Exactly solvable pieces for the spin-3/2 Heisenberg model on a partly bond-decorated maple-leaf lattice, J = (1, 1/2, 1/2, 3/4)

Spins 3/2 sit on the infinite maple-leaf lattice with an extra site on each bond of one kind. Its 2D cell has twelve sites (A1 to A6, B1 to B6), and B3(−1,0) is B3 shifted by (−1,0) cells. Each cell's 21 bonds form four symmetry classes:
class 1, J₁ = 1: A1–B4, A2–B3, A3–B1, A4–B6, A5–B2, A6–B5 (making dimers)
class 2, J₂ = 1/2: A1–B1, A2–B5, A3–B2, A4–B3(−1,0), A5–B4, A6–B6(1,0) (making dimers)
class 3, J₃ = 1/2: A1–A6(−1,−1), A2–A5, A3–A4 (original bonds, making dimers)
class 4, J₄ = 3/4: A1–A2, A1–A4(0,−1), A2–A3(1,0), A3–A6(−1,−1), A4–A5, A5–A6 (original bonds, making hexagons)
H = Σ J Sᵢ·Sⱼ counts each bond once, with ħ = 1. Bound the ground-state energy per site, e.

Decimal bounds are rounded outwards (lower ones down, upper ones up). Gaps and percentages come from the printed numbers.

Let cₖ be the mean of ⟨S·S⟩ over class k. The classes have 1/2, 1/2, 1/4 and 1/2 bonds per site, so e = (1/2)c₁ + (1/4)c₂ + (1/8)c₃ + (3/8)c₄. An operator inequality on a small piece, averaged over its symmetry copies, constrains c₁, c₂, c₃ and c₄ in any state. Minimizing e under such constraints gives a lower bound. A piece's sites are numbered as listed, and a sum of spins shares its letter with its quantum number.

Single bonds allow −15/4 ≤ c₁, c₂, c₃, c₄ ≤ 9/4, so e ≥ −75/16, with the optimum c = (−15/4, −15/4, −15/4, −15/4).

Stars.
(a) On the two-arm star {A1, B1, B4}, K = S₂+S₃ and T = S₁+K give S₁·K = (1/2)T(T+1) − (1/2)K(K+1) − 15/8, with minimum −6 at (K, T) = (3, 3/2) (next −9/2 at (2, 1/2), then −7/2 at (3, 5/2)). Its bonds 1–3 (class 1) and 1–2 (class 2) give c₁ + c₂ ≥ −6, which the last optimum's −15/2 violates.
(b) The two-arm star {A1, B4, A6(−1,−1)} has the levels of (a). Its bonds 1–2 (class 1) and 1–3 (class 3) give c₁ + c₃ ≥ −6, which the last optimum's −15/2 violates.
(c) On the three-arm star {A1, A2, B4, A4(0,−1)}, K = S₂+S₃+S₄ and T = S₁+K give S₁·K = (1/2)T(T+1) − (1/2)K(K+1) − 15/8, with minimum −33/4 at (K, T) = (9/2, 3) (next −27/4 at (7/2, 2), then −21/4 at (5/2, 1)). Its bonds 1–3 (class 1) and 1–2, 1–4 (class 4) give c₁ + 2c₄ ≥ −33/4, which the last optimum's −45/4 violates.
(d) The three-arm star {A1, B1, B4, A6(−1,−1)} has the levels of (c). Its bonds 1–3 (class 1), 1–2 (class 2) and 1–4 (class 3) give c₁ + c₂ + c₃ ≥ −33/4, which the last optimum's −45/4 violates.
By (a), (b), (c) and (d), e = (3/16)(c₁ + c₂) + (1/16)(c₁ + c₃) + (3/16)(c₁ + 2c₄) + (1/16)(c₁ + c₂ + c₃) ≥ −9/8 − 3/8 − 99/64 − 33/64 = −57/16, now at c = (−15/4, −9/4, −9/4, −9/4).

Complete multipartite pieces.
(e) On the square {A1, A3, B1, A6(−1,−1)} (opposite corners first), K = S₁+S₂, L = S₃+S₄ and T = K+L give K·L = (1/2)T(T+1) − (1/2)L(L+1) − (1/2)K(K+1), with minimum −12 at (K, L, T) = (3, 3, 0) (next −11 at (3, 3, 1)). Its bonds 2–3 (class 1), 1–3 (class 2), 1–4 (class 3) and 2–4 (class 4) give c₁ + c₂ + c₃ + c₄ ≥ −12, which the last optimum's −21/2 satisfies.
They gain nothing, as c = (−15/4, −9/4, −9/4, −9/4) still satisfies the one inequality kept for these pieces.

Trial states give upper bounds.
Put A2, A4, A6, B1, B2 and B4 down and A1, A3, A5, B3, B5 and B6 up in every cell. Then 6 of 6, 6 of 6, 3 of 3 and 6 of 6 bonds are antiparallel, so c = (−9/4, −9/4, −9/4, −9/4) and e ≤ −45/16 = −2.8125.
On each antiparallel bond, with i up and j down, now apply exp(−2iθ SˣᵢSʸⱼ), and write s = sin θ, u = cos θ. These gates commute, and a partner of spin S shortens a site's mean spin by u^(2S). Summing 2S over a site's partners gives m = 15 (A1, A2, A3, A4, A5, A6) and 6 (B1, B2, B3, B4, B5, B6). With g = uᵐ⁻¹, a gated bond's ⟨S·S⟩ is multiplied by gᵢgⱼ + s(gᵢ + gⱼ):
  c₁ = −(9/4)u¹⁹ − (9/4)su⁵ − (9/4)su¹⁴
  c₂ = −(9/4)u¹⁹ − (9/4)su⁵ − (9/4)su¹⁴
  c₃ = −(9/4)u²⁸ − (9/2)su¹⁴
  c₄ = −(9/4)u²⁸ − (9/2)su¹⁴
At s = 0.08, c ≈ (−2.4661, −2.4661, −2.4008, −2.4008) and e ≤ −3.0499.

Each row keeps the pieces above it, except in the last column. Gaps run from the exact fractions above to the −3.0499 of the gated state, relative to its magnitude.
pieces added | inequalities kept for these pieces (the strongest for each left side) | e ≥ | gap | e ≥ from these and single bonds
single bonds | 8 | −4.6875 | 54% | −4.6875
stars | 19 | −3.5625 | 17% | −3.5625
complete multipartite pieces | 1 | −3.5625 | 17% | −4.3125
The last column also rests on:
  for complete multipartite pieces, e = (3/8)c₁ + (1/8)c₂ + (1/4)c₄ + (1/8)(c₁ + c₂ + c₃ + c₄) ≥ −45/32 − 15/32 − 15/16 − 3/2 = −69/16
Of the inequalities kept in all rows together, 15 aren't printed above, as no bound in the table needs them.

So −3.5625 ≤ e ≤ −3.0499. The gated state leaves slack 1.0678 in (a), 1.1331 in (b), 0.9823 in (c) and 0.9170 in (d). Multiplied by 3/16, 1/16, 3/16 and 1/16, that is 39%, 14%, 36% and 11% of the gap of 0.5126. With e ≤ −3.0499, the inequalities above force c₁ ≤ −0.474; c₂ ≤ −0.199; c₃ ≤ 1.851; c₄ ≤ −0.883.